A moment hierarchy for spins 3/2 on a dodecagonal prism

All 24 sites have spin s = 3/2. H = Σ J Sᵢ·Sⱼ over 36 bonds:
J = 1 on the path 1–2–…–12, the path 13–14–…–24, 1–12, 1–13, 2–14, 3–15, 4–16, 5–17, 6–18, 7–19, 8–20, 9–21, 10–22, 11–23, 12–24, 13–24
It has 2.8×10¹⁴ states and 48 site symmetries. Enclose its ground-state energy E₀.

Bounds are rounded outwards (lower ones down, upper ones up). Gaps and percentages come from the printed bounds.

Luttinger–Tisza. The matrix J has det(x − J) = x⁴(x + 3)(x + 2)²(x + 1)³(x − 1)³(x − 2)²(x − 3)(x² + 2x − 2)²(x² − 2x − 2)². Its lowest eigenvalue is −3, so J + μ ⪰ 0 for μ = 3. Then H + ½Σ μSᵢ² is a sum of squares, and E₀ ≥ −½Σ μ s(s+1) = −½(24×3×3.75) ≥ −135.000. With s² instead, unentangled states have ⟨H⟩ ≥ −81.000.

Or split H into solvable pieces and their symmetry images, and add up the minima. S(A) sums the spins on the sites A:
  0.5 S₁·S(2,12,13) ≥ −0.5×(3/2)×(9/2 + 1) = −4.125 [24 images]
Pairs in several pieces get their full J: 2×0.5 = 1 on 1–2, 1–13 (and pairs equivalent by symmetry). So E₀ ≥ −24×4.125 = −99. Luttinger–Tisza's optimum would make 0.5 S₁·S(2,12,13) ≈ −5.6, below its minimum.

Matrix-product states of spin 0 keeping 10, 30, 100 and 300 multiplets (30 s) certify E₀ ≤ −93.591, −94.475, −94.583 and −94.586. From below, minimize ⟨H⟩ over moments that obey ⟨O†O⟩ ≥ 0 for O in a growing span of operators, and two commutator conditions that any ground state meets. Quadratics are Sᵢ·Sⱼ, Sᵢ×Sⱼ and the symmetric traceless tensors SᵢᵃSⱼᵇ (also with i = j). Gaps are relative to the best trial energy, −94.586:
  the identity and the 24 spins, which is Luttinger–Tisza with the best μ (13 moments, <0.1 s): E₀ ≥ −135.000, gap 43%
  + quadratics on the 36 bonds (111 moments, 0.2 s): E₀ ≥ −95.984, gap 1.5%
  + quadratics on 84 pairs within distance 2 (307 moments, 0.5 s): E₀ ≥ −95.520, gap 0.99%
  + quadratics on all 276 pairs (935 moments, 6 s): E₀ ≥ −95.089, gap 0.53%
  + ⟨[H, Sᵢ·Sⱼ×Sₖ]⟩ = 0 (935 moments, 6 s): E₀ ≥ −95.065, gap 0.51%
  + ⟨[O†, [H, O]]⟩ ≥ 0 (935 moments, 14 s): E₀ ≥ −94.949, gap 0.38%
  + Sᵢ(Sⱼ·Sₖ) and Sᵢ·Sⱼ×Sₖ on connected sites (2036 moments, 32 s): E₀ ≥ −94.684, gap 0.10%
So −3.9452 ≤ E₀/24 ≤ −3.9410. Entanglement gains at least −81 + 94.586 = 13.586, and the enclosure's width, 0.098, is 0.72% of that.

The quadratics gain 39.911 in reaching −95.089. That bound falls to −98.226 (8% of the gain lost) without Sᵢ·Sⱼ, falls to −115.060 (50% of the gain lost) without Sᵢ×Sⱼ and barely changes without the tensors.

Uncertified mean ⟨Sᵢ·Sⱼ⟩ in the last relaxation (trial state in brackets), for 204 of the 276 pairs:
  distance 1: −2.60 (−2.60) on 24 pairs like 1–2, −2.69 (−2.69) on 12 pairs like 1–13
  distance 2: 1.92 (1.92) on 24 pairs like 1–3, 2.12 (2.12) on 24 pairs like 1–14
  distance 3: −1.74 (−1.75) on 24 pairs like 1–4, −1.91 (−1.92) on 24 pairs like 1–15
  distance 4: 1.61 (1.63) on 24 pairs like 1–5
  distance 5: −1.56 (−1.58) on 24 pairs like 1–6
  distance 6: 1.54 (1.56) on 12 pairs like 1–7
  distance 7: −1.54 (−1.56) on 12 pairs like 1–19
The pieces' gap of 4.7% arises as the trial state's unrounded correlations give 0.5 S₁·S(2,12,13) ≈ −3.94 against −4.125.

With ⟨H⟩ at most the trial energy, quadratics and commutators certify that in any ground state ⟨Sᵢ·Sⱼ⟩, averaged over the 24 pairs like 1–2, is in [−2.64, −2.56], below the unentangled limit −2.25. Likewise S(S+1) ≤ 3, so the total spin is at most 1. As no loop is frustrated, Lieb–Mattis does better, and gives exactly 0.